Sum-rule bounds on the π polarizability of vinylborane

Vinylborane, C₂H₅B, is the planar all-trans zigzag CH₂–CH–BH₂, numbered 1 to 3 in that order. Its chain bonds lie in the yz plane at ±30° to +y, with the even atoms towards +z, and all its angles are 120°. It has C1–C2 = 1.35, C2–B3 = 1.55, C–H = 1.09 and B–H = 1.19 Å. Ĥ is the Coulomb Hamiltonian of 2 π electrons (20 more are frozen) in 3 orbitals: π₁² of Hartree–Fock (RHF) in cc-pVDZ, and the 2 virtual π combinations closest to the STO-3G space. Its rounded integrals define a finite-basis problem, not the continuum one. Energies are in Eh, with totals counted from E(RHF) = −103.297 Eh. The Fock levels are π₁ −0.385 (50% on C2), π₂ 0.168 (59% on B3) and π₃ 0.363 (43% on C2). Percentages are uncertified weights of orbitals on atoms and, below, of vectors in excitations i → a of the RHF determinant (only the largest are listed).

ψ is the lowest of 6 ¹A′ states (in Cs). An excited state n, at ω above it, has strength s = |⟨n|Y|ψ⟩|², where Y sums the electrons' coordinates. Bound α_yy = 2Σs/ω, and likewise α_zz, in atomic units, from the sums m_k = Σsωᵏ, which are expectation values in ψ, and a sharp floor under ω. Bounds are rounded outwards. Widths are taken from the printed bounds; other table entries, intermediate steps and diagnostics use unrounded values.

Y takes ψ into 5 excited ¹A′ states, as 95% π₁ → π₂. The lowest (93% π₁ → π₂) has ω ≥ Δ = 0.357. Both ψ and Δ come from an untimed diagonalization, and are then verified. The sums are m₀ = 2.37497, m₁ = 0.910514, m₂ = 0.362026 and m₃ = 0.151861. Putting every ω at Δ gives Unsöld's α_yy ≤ 2m₀/Δ = 4.7499/0.357 ≈ 13.4. The mean is a₁ = m₁/m₀ = 0.38338, so by convexity α_yy ≥ 4.7499/0.38338 ≈ 12.38. With the variance b₁² = m₂/m₀ − a₁² ≈ 0.00545, the worst case is a 2×2 matrix with elements a₁, b₁ and a* that has one level at Δ. That needs a* = 0.357 + 0.00545/(0.38338 − 0.357) ≈ 0.564, so α_yy ≤ 4.7499/(0.38338 − 0.00545/0.5638) ≈ 12.72. From m₃ the true element is a₂ ≈ 0.6254, and 4.7499/(0.38338 − 0.00545/0.6254) ≈ 12.67 is a lower bound again. In general the sums through m_2k fix k Lanczos steps, and α_yy = 2m₀/(a₁ − b₁²/(a₂ − b₂²/…)). As the derivatives of 1/ω alternate in sign, this is too low when cut off after a_k (Gauss), and too high when closed by the a* that puts a pole at Δ (Radau):
k | a_k | b_k | a* | α_yy ≥ | ≤ | width/middle
1 | 0.3834 | 0.07385 | 0.5638 | 12.38 | 12.72 | 2.7%
2 | 0.6254 | 0.1740 | 0.8484 | 12.678 | 12.696 | 0.14%
3 | 1.084 | 0.2740 | 0.6750 | 12.6918 | 12.6936 | 0.014%

The 3 steps take 0.3 ms. At k = 2, Gauss puts the rounded strengths 2.201 at 0.363 and 0.174 at 0.646, and Radau 2.077 at 0.357, 0.288 at 0.554 and 0.010 at 0.946. The uncertified spectrum's main lines are 2.07 at 0.357 (93% π₁ → π₂), 0.208 at 0.506 (74% π₁ → π₃) and 0.0998 at 0.659 (55% π₁² → π₂²). Radau's pole at Δ gives 92% of its bound, and the real level 91% of α_yy. The upper side has 14% of the unrounded slack. The oscillator strengths sum to 2m₁ = 1.82, against 2 active electrons.

Z takes ψ into 5 excited ¹A′ states, as 92% π₁ → π₃ and 6.8% π₁ → π₂. The lowest (93% π₁ → π₂) has ω ≥ Δ = 0.357. Here m₀ = 0.6112, so α_zz ≤ 1.222/0.357 ≈ 3.43, and then:
k | a_k | b_k | a* | α_zz ≥ | ≤ | width/middle
1 | 0.5286 | 0.06231 | 0.3796 | 2.312 | 2.359 | 2.0%
2 | 0.6983 | 0.1708 | 0.4485 | 2.3372 | 2.3399 | 0.12%
3 | 0.9944 | 0.3076 | 0.5303 | 2.33834 | 2.33860 | 0.011%

By each table's last row, the difference α_yy − α_zz lies in [10.35320, 10.35526], and its sign is settled at k = 1. At a frequency ν < 0.357, 2/ω becomes 1/(ω − ν) + 1/(ω + ν). At k = 3, the ν² coefficient of α_yy lies in [94.40, 94.56], and α_yy(ν) in:
ν | k = 1 | k = 2 | k = 3
0.11 | [13.50, 13.99] | [13.924, 13.960] | [13.9505, 13.9548]
0.21 | [17.7, 19.1] | [18.86, 19.03] | [18.980, 19.009]
0.32 | [40.8, 61.4] | [55.5, 60.8] | [58.8, 60.5]

Changing C1–C2 from 1.35 Å, with new orbitals:
C1–C2 | Δ | m₀ | a₁ | b₁ | α_yy at k = 1 | at k = 3
1.20 Å | 0.390 | 2.088 | 0.4392 | 0.0949 | [9.50, 9.87] | [9.8476, 9.8490]
1.50 Å | 0.327 | 2.623 | 0.3439 | 0.0655 | [15.25, 15.60] | [15.5784, 15.5790]
1.60 Å | 0.305 | 2.774 | 0.3228 | 0.0669 | [17.18, 17.63] | [17.6042, 17.6044]

So α_yy rises at each step from 1.20 Å to 1.60 Å.